Temple and Schur bounds for Ni₅ as a trigonal bipyramid without equatorial bonds

All 5 sites are Ni²⁺ (s = 1). H = Σ J Sᵢ·Sⱼ over 6 bonds (model values, cm⁻¹):
J = 12 on 2–4
J = 10 on 1–4, 1–5, 2–5, 3–4, 3–5
Bound E(S), the lowest energy of total spin S, and find the ground state's spin.

Bounds are rounded outwards (lower ones down, upper ones up), and the squared elements w and the terms of Schur's sum are rounded up. Errors and differences come from the printed numbers.

With S(…) summing spins, H is H₀ = 10 S(1,2,3)·S(4,5) plus V = 2 S₂·S₄. If S(1,3), S(1,2,3) and S(4,5) have spins a, b and c, H₀ has Kambe's levels ε = −5 b(b+1) − 5 c(c+1) + 5 S(S+1). Also 2 S₂·S₄ ≥ −2×1×(1 + 1) = −4.

By Weyl, a sector's nth level is at least its nth ε − 4; ρ is this bound for n = 2. Its first Kambe state has ⟨H⟩ = η ≥ E, where each bond of V adds J × projection factors × the dot product of the groups it joins. V's squared elements w to other states follow from 6j symbols, and only nonzero ones are listed. Temple gives E ≥ η − Σw/(ρ − η) if η < ρ. The Schur complement gives E ≥ L if L < ρ and Σ w/(ε − 4 − L) ≤ η − L.

S = 1, 15 multiplets: (a, b, c) = (2, 3, 2) at ε = −80, (1, 2, 2) at −50, (2, 2, 2) at −50, (0, 1, 2) at −30, …
  η = −80 + 2×(1/3)×(1/2)×(−8) = −248/3, between −82.66667 and −82.66666, and ρ = −54.
  To (2, 2, 2) at −50: w = 2²×7/45 < 0.6223
  To (2, 2, 1) at −30: w = 2²×7/15 < 1.867
  Temple: E ≥ −82.66667 − 2.4893/28.66666 ≥ −82.7536.
  Schur: L = −82.7267 works, as 0.6223/28.7267 + 1.867/48.7267 ≤ 0.02167 + 0.03832 = 0.05999 ≤ 0.06003.

S = 0, 6 multiplets: (a, b, c) = (1, 2, 2) at ε = −60, (2, 2, 2) at −60, (0, 1, 1) at −20, (1, 1, 1) at −20, …
  η = −60 + 2×(1/2)×(1/2)×(−6) = −63. The lowest ε is degenerate, so Weyl's E ≥ −64 stands.

S = 2, 15 multiplets: (a, b, c) = (2, 3, 2) at ε = −60, (2, 3, 1) at −40, (1, 2, 2) at −30, (2, 2, 2) at −30, …
  η = −60 + 2×(1/3)×(1/2)×(−6) = −62, and ρ = −44.
  To (2, 3, 1) at −40: w = 2²×2/9 < 0.8889
  To (2, 2, 2) at −30: w = 2²×2/5 = 1.6
  To (2, 2, 1) at −10: w = 2²×14/45 < 1.245
  Temple: E ≥ −62 − 3.7339/18 ≥ −62.2075.
  Schur: L = −62.1318 works, as 0.8889/18.1318 + 1.6/28.1318 + 1.245/48.1318 ≤ 0.04903 + 0.05688 + 0.02587 = 0.13178 ≤ 0.1318.

Diagonalization certifies −82.721646 ≤ E(1) ≤ −82.721645. Errors from that upper end, relative to η − E ≈ −82.66666 + 82.721645 = 0.054985, with Schur and Ritz keeping the lowest Kambe states exactly:
  Weyl: ≥ −84 (2325%)
  Temple: ≥ −82.7536 (58%)
  1 state: ≥ −82.7267 (9.2%), ≤ −82.66666 (100%)
  3 states: ≥ −82.7242 (4.6%), ≤ −82.6862 (64%)
  8 states: ≥ −82.721650 (<0.01%), ≤ −82.721562 (0.15%)
Second-order perturbation theory, −82.66666 − 0.6223/30 − 1.867/50 ≈ −82.7247, is too low by 5.6% of η − E.

For other spins Weyl gives E(3) ≥ −34 from (2, 3, 2), E(4) ≥ 6 from (2, 3, 2), E(5) ≥ 56 from (2, 3, 2). So S = 1 is lowest, by between −64 + 82.721645 = 18.721645 and −63 + 82.721646 = 19.721646 cm⁻¹.